A semiclassical series with a proved remainder for a deep well on the line

A particle on the line has H = −d²/dx² + V with V = g²F² and F = cosh²x tanh x (ħ²/2m = 1). E₀ is its lowest energy. Enclose E₀ for every g > 0.

Bounds are rounded outwards (lower ones down, upper ones up). Percentage gaps come from the rounded numbers as printed.

The ground state has no node, so work among even states. Put y = sech²x ∈ (0, 1], so that y′ = −2y tanh x, tanh²x = 1 − y.

If exp(−∫W) decays, E₀ lies between the extremes of the local energy U = V + W′ − W². With W = gF + W₁, U = g(F′ − 2FW₁) + A, where A = W₁′ − W₁². F grows while the corrections stay bounded, so the decay is assured.

Here F′ = 2/y − 1, which is 1 where F = 0. W₁ = tanh x makes the bracket equal to that everywhere, and A = 2y − 1. Now
  A + 1 = 2y ≥ 0
  1 − A = 2 − 2y = 2(1 − y) ≥ 0
so g − 1 ≤ E₀ ≤ g + 1.

Next add W₂/g, with W₂ = (A − 1)/(2F) = −y tanh x. Then U = g + 1 + B/g − W₂²/g², where B = W₂′ − 2W₁W₂ = −y(5y − 4). Now
  B + 1 = 1 + 4y − 5y² = (1 − y)(1 + 5y) ≥ 0
  4/5 − B = 4/5 − 4y + 5y² = 5(y − 2/5)² ≥ 0
  1/6 − W₂² = 1/6 − y² + y³ = (y − 2/3)²(1/3 + y) + 1/54 ≥ 0
so g + 1 − 1/g − 1/(6g²) ≤ E₀ ≤ g + 1 + 4/(5g).

The earlier formula gives the better upper bound at g = 4, 16 and 64. At three couplings, the best bounds on E₀ and their gap as a share of the energy itself are
g | lower | upper | numerical (uncertified) | gap
4 | 4.739 | 5.000 | 4.846 | 5.4%
16 | 16.936 | 17.000 | 16.947 | 0.38%
64 | 64.9843 | 65.0000 | 64.9851 | 0.024%